Free energy of a spin-3/2 Heisenberg cluster on an open chain of 4

Quantum spins a, b, c, d of size 3/2 have H = ΣJ S·S′ = a·b + b·c + c·d. With ħ and Boltzmann's constant 1, bound F = −T ln Z at T = 2.

Bounds are rounded outwards (lower ones down, upper ones up), and the gaps between them come from the printed numbers.

There are 4⁴ = 256 states. With X = S(S + 1) = 15/4, the means mₙ of Hⁿ over them are m₁ = 0, m₂ = ΣJ²XX′/3 = (3×(15/4)²)/3 = 225/16 and, with no triangles, m₃ = −ΣJ³XX′/6 = −(3×(15/4)²)/6 = −225/32. Exact integer traces give the next ones as 121665/256, −192675/256, 89808945/4096, −546886935/8192.

Adding angular momenta, b·(a + c) ≥ −6 and c·d ≥ −15/4, so H ≥ −39/4. Parallel spins give the ceiling 27/4.

Z/256 is the mean over the spectrum of φ(x) = exp(−(1/2)x), whose derivatives alternate in sign. A Gauss, Radau or Lobatto rule replaces the spectrum by a few weighted nodes with the same first K moments. It fixes none, one or both of those two ends as nodes, and the others are the roots of an orthogonal polynomial. By Hermite's remainder it overestimates Z if it has a node at −39/4, and otherwise underestimates it.
K = 2: Radau gives (25/194) φ(−39/4) + (169/194) φ(75/52) ≈ 16.88 + 0.42, so F ≥ −16.792.
   Radau gives (81/106) φ(−25/12) + (25/106) φ(27/4) ≈ 2.166 + 0.008, so F ≤ −12.643.
K = 3: Lobatto gives 0.063320 φ(−39/4) + 0.76793 φ(−125/184) + 0.16875 φ(27/4) ≈ 8.293 + 1.079 + 0.006, so F ≥ −15.568.
   Gauss, from the roots of 16x² + 8x − 225, gives 0.4667 φ((−1 − √226)/4) + 0.5333 φ((−1 + √226)/4) ≈ 3.463 + 0.092, so F ≤ −13.627.
K = 4: Radau, from the roots of 6960x² − 13888x − 72825, gives 0.03459 φ(−39/4) + 0.57516 φ(−2.3874) + 0.3902 φ(4.383) ≈ 4.530 + 1.898 + 0.044, so F ≥ −14.826.
   Radau, from the roots of 7440x² + 31776x − 46175, gives 0.27299 φ(−5.4167) + 0.6118 φ(1.146) + 0.1152 φ(27/4) ≈ 4.096 + 0.345 + 0.004, so F ≤ −14.073.
K = 5: Lobatto, from the roots of x² + 1.823x − 7.869, gives 0.020254 φ(−39/4) + 0.3815 φ(−3.861) + 0.5025 φ(2.038) + 0.09575 φ(27/4) ≈ 2.653 + 2.630 + 0.181 + 0.003, so F ≥ −14.488.
   Gauss, from the roots of x³ + 1.518820x² − 33.03642x − 14.32715, gives 0.171221 φ(−6.35943) + 0.575389 φ(−0.427637) + 0.253390 φ(5.26825) ≈ 4.116 + 0.713 + 0.018, so F ≤ −14.247.
K = 6: Radau, from the roots of x³ − 1.5148x² − 26.983x + 17.415, gives 0.013814 φ(−39/4) + 0.26885 φ(−4.8252) + 0.52457 φ(0.6323) + 0.19277 φ(5.708) ≈ 1.8093 + 3.0012 + 0.3824 + 0.0111, so F ≥ −14.390.
   Radau, from the roots of x³ + 6.25059x² − 12.8272x − 43.6940, gives 0.10157 φ(−7.1894) + 0.44820 φ(−2.0401) + 0.3698 φ(2.979) + 0.08045 φ(27/4) ≈ 3.6976 + 1.2430 + 0.0834 + 0.0028, so F ≤ −14.319.

Twenty traces took 0.02 s. Gaps are relative to −T ln 256 − F, which is 3.26 at the last row's midpoint, and K = 11 is skipped.
K | F ≥ | F ≤ | gap
6 | −14.390 | −14.319 | 2.2%
7 | −14.356 | −14.338 | 0.55%
8 | −14.3482 | −14.3443 | 0.12%
9 | −14.34621 | −14.34546 | 0.023%
10 | −14.34588 | −14.34574 | 0.0043%
12 | −14.3457869 | −14.3457836 | 0.00010%
For the lower bound at K = 6, the bond-by-bond floor −45/4 gives −14.426, and the floor −9.19 from a certified diagonalization gives −14.377.

Lieb's coherent-state bounds put Z/256 between those of classical spins of lengths S and S + 1. On this tree they are products of sinh(u)/u over bonds, where u is |J|/T times the two lengths. The shorter spins have u = 9/8 (×3) and the longer ones 25/8 (×3), so −18.84 ≤ F ≤ −12.30.

The susceptibility has χT = tr M²e^(−H/T)/Z, with M = ΣSᶻ. The same rules bound that trace, on the spectrum weighted by M², and it is divided by the opposite bound on Z. The mean of M² over all states is ΣX/3 = 5, that of M²H is (2/9)ΣJXX′ = 75/8, and higher powers of H give 325/4, 38805/128, 688275/256, 23774815/2048. With K = 12:
T | F ≥ | F ≤ | χT ≥ | χT ≤
8 | −45.249 | −45.248 | 3.928 | 3.929
4 | −23.934 | −23.933 | 3.084 | 3.085
2 | −14.346 | −14.345 | 1.993 | 1.994
1 | −10.739 | −10.737 | 1.048 | 1.053
1/2 | −9.67 | −9.59 | 0.42 | 0.67